A Coulomb centre in an anisotropic trap

(a) A particle in three dimensions has H = p₁² + p₂² + (1/4)p₃² − 2/r + x²/4 + y²/16 + z²/16, with ħ = 1 and momenta p₁, p₂, p₃ along x, y, z. Enclose its lowest energy E₀.
(b) As in (a), with H = p₁² + p₂² + (1/4)p₃² − 2/r + 4x² + y²/16 + z²/16.

Bounds are rounded outwards (lower ones down, upper ones up). Gaps and percentages come from the rounded numbers as printed.

(a) Split the coefficient of pᵢ² as sᵢ² + tᵢ². Expanding Σ‖(sᵢ∂ᵢ + κxᵢ/r)ψ‖² ≥ 0 gives Σsᵢ²pᵢ² ≥ (κ/r)Σsᵢ(1 − xᵢ²/r²) − κ², and the last sum is at least that of the two smallest sᵢ, so κ can be set to cancel the Coulomb term. The rest of each kinetic term goes to the trap, as t²p² + w²x² ≥ tw.

All of the kinetic energy: s = (1, 1, 1/2) needs κ = 2/(1/2 + 1) = 4/3, so E₀ ≥ −16/9 > −1.78.

One share for all axes: s = (24/25, 24/25, 12/25) leaves t = (7/25, 7/25, 7/50), and needs κ = 2/(12/25 + 24/25) = 25/18, so E₀ ≥ −625/324 + 7/50 + 7/100 + 7/200 > −1.69.

A share for each axis: s = (24/25, 24/25, 1/2) leaves t = (7/25, 7/25, 0), and needs κ = 2/(1/2 + 24/25) = 100/73, so E₀ ≥ −10000/5329 + 7/50 + 7/100 > −1.67.

A radial state sees the averages over the axes, (3/4)(−∇² + V) with V = r²/6 − 8/(3r); call the bracket's lowest level ε. The state ψ = e^(−ar) has ⟨rⁿ⁺¹⟩/⟨rⁿ⟩ = (n + 3)/(2a), and kinetic energy a². So ⟨−∇² + V⟩ = a² + 1/(2a²) − 8a/3, which has a minimum near a = 1.49, and a = 3/2 gives ε ≤ 9/4 + 2/9 − 4 = −55/36 < −1.52. Hence, from the unrounded value, E₀ ≤ (3/4)ε ≤ −55/48 < −1.14.

So −1.67 ≤ E₀ ≤ −1.14, a gap of 30% of the kinetic energy (1.77). Numerically (uncertified) E₀ ≈ −1.329. On the same scale the lower bounds −1.78, −1.69 and −1.67 miss it by 25%, 20% and 19%, and the upper by 11%.

(b) All of the kinetic energy: s = (1, 1, 1/2) needs κ = 2/(1/2 + 1) = 4/3, so E₀ ≥ −16/9 > −1.78.

One share for all axes: s = (12/13, 12/13, 6/13) leaves t = (5/13, 5/13, 5/26), and needs κ = 2/(6/13 + 12/13) = 13/9, so E₀ ≥ −169/81 + 10/13 + 5/52 + 5/104 = −9881/8424 > −1.18.

A share for each axis: s = (4/5, 4/5, 1/2) leaves t = (3/5, 3/5, 0), and needs κ = 2/(1/2 + 4/5) = 20/13, so E₀ ≥ −400/169 + 6/5 + 3/20 = −3437/3380 > −1.02.

A radial state sees the averages over the axes, (3/4)(−∇² + V) with V = 11r²/6 − 8/(3r); call the bracket's lowest level ε. Take ψ = (1 + 3r)φ with φ = e^(−3r), so that ψ′/φ = −9r. Averaging over the normalized φ², ⟨rⁿ⁺¹⟩/⟨rⁿ⟩ = (n + 3)/6, so ⟨1/r⟩ = 3, ⟨r⟩ = 1/2, ⟨r²⟩ = 1/3, ⟨r³⟩ = 5/18 and ⟨r⁴⟩ = 5/18. Then
  norm = ⟨9r² + 6r + 1⟩ = 3 + 3 + 1 = 7
  kinetic = ⟨81r²⟩ = 27
  potential = ⟨33r⁴/2 + 11r³ + 11r²/6 − 24r − 16 − 8/(3r)⟩ = 55/12 + 55/18 + 11/18 − 12 − 16 − 8 = −111/4
and ε ≤ (27 − 111/4)/7 = −3/28 < −0.10. Hence, from the unrounded value, E₀ ≤ (3/4)ε ≤ −9/112 < −0.08.

So −1.02 ≤ E₀ ≤ −0.08, a gap of 34% of the kinetic energy (2.73). Numerically (uncertified) E₀ ≈ −0.378. On the same scale the lower bounds −1.78, −1.18 and −1.02 miss it by 51%, 29% and 24%, and the upper by 11%.